Closed-form bounds for a benzenoid C₃₄H₂₀ hydrocarbon of eight rings in the Hubbard model

The molecule is C₃₄H₂₀, with the SMILES c1ccc2cc3c(ccc4ccc5ccc6cc7c(ccc8ccccc87)cc6c5c43)cc2c1. Its 34 carbons, numbered in that order, have one π orbital each, and the 41 bonds are 1–2–…–27, 28–29–30–31, 32–33–34, 1–34, 4–33, 6–31, 7–32, 10–31, 13–30, 16–29, 18–27, 19–28 and 22–27. The Hamiltonian is H = −t Σ hᵢⱼ + U Σ nᵢ↑nᵢ↓, where hᵢⱼ = Σσ (c†ᵢσ cⱼσ + h.c.) hops along a bond. Here t = 1 and U = 3, so energies are in units of t.

We bracket E₀, the lowest energy of this finite lattice model with 34 π electrons, from the bond graph and its spectrum. Working figures are rounded, while bounds come from interval arithmetic.

Bounds are rounded outwards (lower ones down, upper ones up), and working figures to the nearest. Gaps and percentages come from the printed bounds.

The graph is bipartite, with the 17 atoms 1, 3, 5, 7, 9, 11, 13, 15, 17, 19, 21, 23, 25, 27, 29, 31 and 33 on one sublattice and 17 on the other, so by Lieb's theorem the ground state has spin 0. Its adjacency matrix A has no zero eigenvalues, and the eigenvalues are ±x, where y = x² solves y¹⁷ − 41y¹⁶ + 758y¹⁵ − … − 1849 = 0. So x = 2.5862, 2.4440, 2.2833, 2.0597, 1.8401, 1.6512, 1.5153, 1.4554, 1.3650, 1.2801, 1.1485, 1.1031, 0.9007, 0.8160, 0.6464, 0.5123 and 0.4007. Dropping the repulsion gives E₀ ≥ −2Σx ≥ −48.017.

Langer and Mattis's bound splits H − 25.5 by spin, into two copies of Tσ + 0.75Σsᵢ(nᵢσ − ½), where Tσ is one spin's hopping and sᵢ = 2nᵢ,−σ − 1 = ±1 is conserved. With s the diagonal matrix of those signs, each is at least −½tr√(A² + 0.5625 − 0.75(As + sA)). Changing sign on one sublattice reverses only the last term, so by concavity it can be dropped:
E₀ ≥ 25.5 − tr√(A² + 0.5625) ≈ 25.5 − 2(2.6928 + 2.5565 + 2.4033 + 2.1920 + 1.9871 + 1.8135 + 1.6907 + 1.6373 + 1.5575 + 1.4836 + 1.3717 + 1.3339 + 1.1721 + 1.1083 + 0.9901 + 0.9083 + 0.8503) = −29.9980, and the certified bound is E₀ ≥ −29.999.

Counting closed walks avoids the eigenvalues. From tr A² = 82, Jensen's inequality gives E₀ ≥ 25.5 − 34√(41/17 + 0.5625) ≥ −33.137. The graph has 41 bonds, 62 two-bond paths, 94 three-bond paths, 14 three-armed stars and eight 6-cycles, so tr A⁴ = 2×41 + 4×62 = 330 and tr A⁶ = 2×41 + 12×62 + 6×94 + 12×14 + 12×8 = 1654. The Gauss rule with these moments of y = x² has nodes at the roots of 562y² − 3647y + 3341, 1.104 and 5.385, with weights 23.614 and 10.386. It can only overestimate √(y + 0.5625), whose fourth derivative is negative, so E₀ ≥ −30.313, which recovers 90% of the 3.138 that Jensen lost.

For upper bounds, let the two spins fill the negative levels of −A with opposite staggered potentials ±Δ. At Δ = 0.8, with ω = √(x² + Δ²), each eigenvalue ±x contributes −x²/ω to the hopping energy and Δ/ω to the total staggered moment.

x | eigenvalues | ω | x²/ω | Δ/ω
2.5862 | 2 | 2.7071 | 2.4707 | 0.2955
2.4440 | 2 | 2.5716 | 2.3227 | 0.3111
2.2833 | 2 | 2.4194 | 2.1549 | 0.3307
2.0597 | 2 | 2.2096 | 1.9200 | 0.3621
1.8401 | 2 | 2.0065 | 1.6875 | 0.3987
1.6512 | 2 | 1.8348 | 1.4860 | 0.4360
1.5153 | 2 | 1.7135 | 1.3400 | 0.4669
1.4554 | 2 | 1.6608 | 1.2754 | 0.4817
1.3650 | 2 | 1.5822 | 1.1776 | 0.5056
1.2801 | 2 | 1.5095 | 1.0856 | 0.5300
1.1485 | 2 | 1.3997 | 0.9424 | 0.5716
1.1031 | 2 | 1.3627 | 0.8930 | 0.5871
0.9007 | 2 | 1.2047 | 0.6734 | 0.6641
0.8160 | 2 | 1.1427 | 0.5827 | 0.7001
0.6464 | 2 | 1.0285 | 0.4063 | 0.7778
0.5123 | 2 | 0.9500 | 0.2763 | 0.8421
0.4007 | 2 | 0.8947 | 0.1795 | 0.8942

The hopping energy is −41.7480, and the moment per atom is m = 0.53855. Each atom's double occupancy is (1 − mᵢ²)/4, and uneven moments only lower the total, so this spin-density wave's repulsion is at most 25.5(1 − m²) ≈ 18.1041, and E₀ ≤ −23.643. A self-consistent unrestricted determinant reaches −23.715, with |n↑ − n↓| = 0.63 (32), 0.62 (5, 17, 28), 0.60 (8, 9, 14, 15, 20, 21), 0.59 (3, 11, 12, 23, 34), 0.58 (26), 0.57 (1, 2, 25), 0.56 (24), 0.49 (30, 31), 0.48 (18), 0.47 (6, 7, 10, 13, 16, 19, 27, 29) and 0.46 (4, 22, 33) on the atoms in brackets.

The free determinant Φ can also be mixed with Σ(nᵢ↑ − ½)(nᵢ↓ − ½)Φ. Φ's bond orders pᵢⱼ = (sign A)ᵢⱼ run from 0.451 on 18–27 to 0.779 on 20–21. Before rounding, they have Σp⁴ = 5.715 over all pairs and Σp³ = 8.846 over bonds. By Wick's theorem the new state has norm² v = (34 + 2×5.715)/16 = 2.839, and lies (48.016 + 2×8.846)/(4v) = 5.786 above Φ. This two-state mixture has about −22.516 + 2.893 − √(2.893² + 9v), and gives E₀ ≤ −25.447.

A product of singlets puts the six-electron ground state on the hexagons {1, 2, 3, 4, 33, 34}, {10, 11, 12, 13, 30, 31}, {16, 17, 18, 19, 28, 29} and {22, 23, 24, 25, 26, 27} (at most −4.4333 each) and the two-electron one on 5–6, 7–32, 8–9, 14–15 and 20–21 (1.5 − √6.25 = −1.0000 each). The other 12 bonds average to zero, so E₀ ≤ −22.733.

With the two-state mixture, −29.999 ≤ E₀ ≤ −25.447, a gap of 18% of that state's binding energy from separate atoms. Redoing the closed-form constructions at other U, with Δ retuned (to 0, the free determinant, for U ≤ 2), gives:

U | E₀ ≥ | ≤ spin-density wave | ≤ two-state mixture | ≤ product of singlets | gap to the best of these
0.5 | −44.012 | −43.766 | −43.886 | −37.928 | 0.29%
1 | −40.477 | −39.516 | −39.971 | −34.212 | 1.3%
2 | −34.610 | −31.016 | −32.564 | −27.817 | 6.3%
4 | −26.317 | −18.767 | −18.458 | −18.816 | 40%
8 | −17.148 | −10.004 | 9.090 | −10.553 | 62%
16 | −9.689 | −5.092 | 63.762 | −5.472 | 77%